Counting the bound states of the well e^(−r)/√r

In the continuum in three dimensions, H = −∇² + V(r) (ħ = 1, mass ½), with V(r) = −80e^(−r)/√r. For E = 0, −10 and −40, limit the number N(ℓ) of levels below E with angular momentum ℓ, and the total Σ(2ℓ + 1)N(ℓ).

Limits and their constants are rounded outwards to the digits shown (lower ones down, upper ones up), before being turned into whole counts. The tables' limits and the percentages come from the printed numbers.

In t = ln r, N(ℓ) counts the levels of −d²/dt² − q below −λ², where λ = ℓ + ½ and q = r²(E − V). At E = 0, q = 80r^(3/2) e^(−r), which peaks at r ≈ 1.5. As q ≤ 32.8 ≤ 6.5², only ℓ ≤ 5 can count (Hardy). Each nodal interval needs its own share of ∫q₊^p dt, where q₊ = max(q, 0) (Bargmann for p = 1, otherwise Glaser–Martin–Grosse–Thirring):
∫q₊ dt = 40√π ≈ 70.898, times 1/2, gives N ≤ 35.45/λ
∫q₊² dt = 1600, times 3/16, gives N ≤ 300.0/λ³
∫q₊⁴ dt = 1200000, times 945/8192, gives N ≤ 138500/λ⁷
∫√q₊ dt ≈ 18.433, times 2/π, gives N ≤ 11.74, as V is monotonic (Calogero–Cohn)
Solvable wells in t, with y ∝ r^b, give both limits. Morse's c + A(2y − y²) has ⌈(√A − √(λ² − c))/|b| − ½⌉ levels. Pöschl and Teller's c + Ay/(1 + y)² has ⌈(√(A + b²/4) − 2√(λ² − c))/b − ½⌉ levels. A negative count means none. Interval arithmetic proves:
(a) Aimed at ℓ = 4, y = √(r/1.5) allows q ≥ −59.59 + 92(2y − y²), so N ≥ ⌈18.683 − 2√(λ² + 59.59)⌉.
(b) Aimed at ℓ = 0, y = (r/1.8)^(3/4) allows q ≥ −5.99 + 34(2y − y²), so N ≥ ⌈7.274 − 4√(λ² + 5.99)/3⌉.
(c) Aimed at ℓ = 4, y = (r/1.4)² allows q ≤ 5.96 + 112y/(1 + y)², so N ≤ ⌈4.816 − √(λ² − 5.96)⌉ for λ² > 5.96.
(d) Aimed at ℓ = 0, y = (r/1.3)^(3/2) allows q ≤ 136y/(1 + y)², so N ≤ ⌈7.291 − 4λ/3⌉.
The table has the three integral limits that depend on λ, which are to be rounded down, and the lettered ones, which are to be rounded up. Then come the range that all the limits prove, Calogero and Cohn's included, and the true N from a validated node count.
ℓ | p=1 | p=2 | p=4 | (a) | (b) | (c) | (d) | proved | N
0 | 70.9 | 2400 | 17800000 | 3.21 | 3.94 | none | 6.63 | 4–7 | 6
1 | 23.7 | 88.9 | 8110 | 2.95 | 3.44 | none | 5.30 | 4–6 | 5
2 | 14.2 | 19.2 | 227 | 2.45 | 2.60 | 4.28 | 3.96 | 3–4 | 4
3 | 10.2 | 6.998 | 21.6 | 1.73 | 1.57 | 2.31 | 2.63 | 2–3 | 3
4 | 7.88 | 3.30 | 3.71 | 0.81 | 0.44 | 1.04 | 1.30 | 1–2 | 1
5 | 6.45 | 1.81 | 0.91 | −0.28 | −0.76 | −0.11 | −0.04 | 0 | 0
The total, 71, is bracketed by 4 + 12 + 15 + 14 + 9 = 54 and 7 + 18 + 20 + 21 + 18 = 84. For ℓ ≤ 5, Bargmann alone allows 408, and all the integrals 168. Numerically, as λ rises from ½, N drops at λ ≈ 0.5285, 1.5840, 2.5700, 3.5110, 4.4197 and 5.3038. These have Σλ ≈ 17.9170 and Σλ³ ≈ 299.908, which are 51% and 99.97% of their Lieb–Thirring limits, 35.45 and 300.0.

At E = −10, q = 80r^(3/2) e^(−r) − 10r², which peaks at r ≈ 0.91 and vanishes at 1.79. As q ≤ 19.68 ≤ 4.5², only ℓ ≤ 3 can count. The integrals are about 32.861, 444.97, 120410 and 11.124, so N ≤ 16.44/λ, 83.44/λ³, 13900/λ⁷ and 7.09.
(a) Aimed at ℓ = 2, y = r/0.91 allows q ≥ −4.5 + 24(2y − y²), so N ≥ ⌈4.398 − √(λ² + 4.5)⌉.
(b) Aimed at ℓ = 0, y = (r/0.97)^(5/4) allows q ≥ −0.11 + 19(2y − y²), so N ≥ ⌈2.987 − 4√(λ² + 0.11)/5⌉.
(c) Aimed at ℓ = 2, y = (r/0.77)^(5/2) allows q ≤ 3.12 + 76y/(1 + y)², so N ≤ ⌈3.023 − 4√(λ² − 3.12)/5⌉ for λ² > 3.12.
(d) Aimed at ℓ = 0, y = (r/0.63)² allows q ≤ 0.19 + 104y/(1 + y)², so N ≤ ⌈4.624 − √(λ² − 0.19)⌉.
ℓ | p=1 | p=2 | p=4 | (a) | (b) | (c) | (d) | proved | N
0 | 32.9 | 668 | 1780000 | 2.21 | 2.50 | none | 4.38 | 3–5 | 3
1 | 10.96 | 24.8 | 814 | 1.79 | 1.75 | none | 3.19 | 2–4 | 2
2 | 6.58 | 5.35 | 22.8 | 1.11 | 0.96 | 1.61 | 2.17 | 2 | 2
3 | 4.70 | 1.95 | 2.17 | 0.30 | 0.17 | 0.61 | 1.16 | 1 | 1
The total, 26, is bracketed by 3 + 6 + 10 + 7 = 26 and 5 + 12 + 10 + 7 = 34.

At E = −40, q = 80r^(3/2) e^(−r) − 40r², which peaks at r ≈ 0.45 and vanishes at 0.803. As q ≤ 7.3 ≤ 3.5², only ℓ ≤ 2 can count. The integrals are about 11.349, 56.244, 2076.5 and 6.4188, so N ≤ 5.675/λ, 10.55/λ³, 239.6/λ⁷ and 4.09.
(a) Aimed at ℓ = 0, y = (r/0.45)^(5/4) allows q ≥ −0.2 + 7.4(2y − y²), so N ≥ ⌈1.676 − 4√(λ² + 0.2)/5⌉.
(b) Aimed at ℓ = 0, y = r/0.45 allows q ≤ 7.3(2y − y²), so N ≤ ⌈2.202 − λ⌉.
ℓ | p=1 | p=2 | p=4 | (a) | (b) | proved | N
0 | 11.4 | 84.4 | 30700 | 1.13 | 1.71 | 2 | 2
1 | 3.79 | 3.13 | 14.1 | 0.42 | 0.71 | 1 | 1
2 | 2.27 | 0.68 | 0.40 | −0.36 | −0.29 | 0 | 0
The total is exactly 2 + 3 = 5.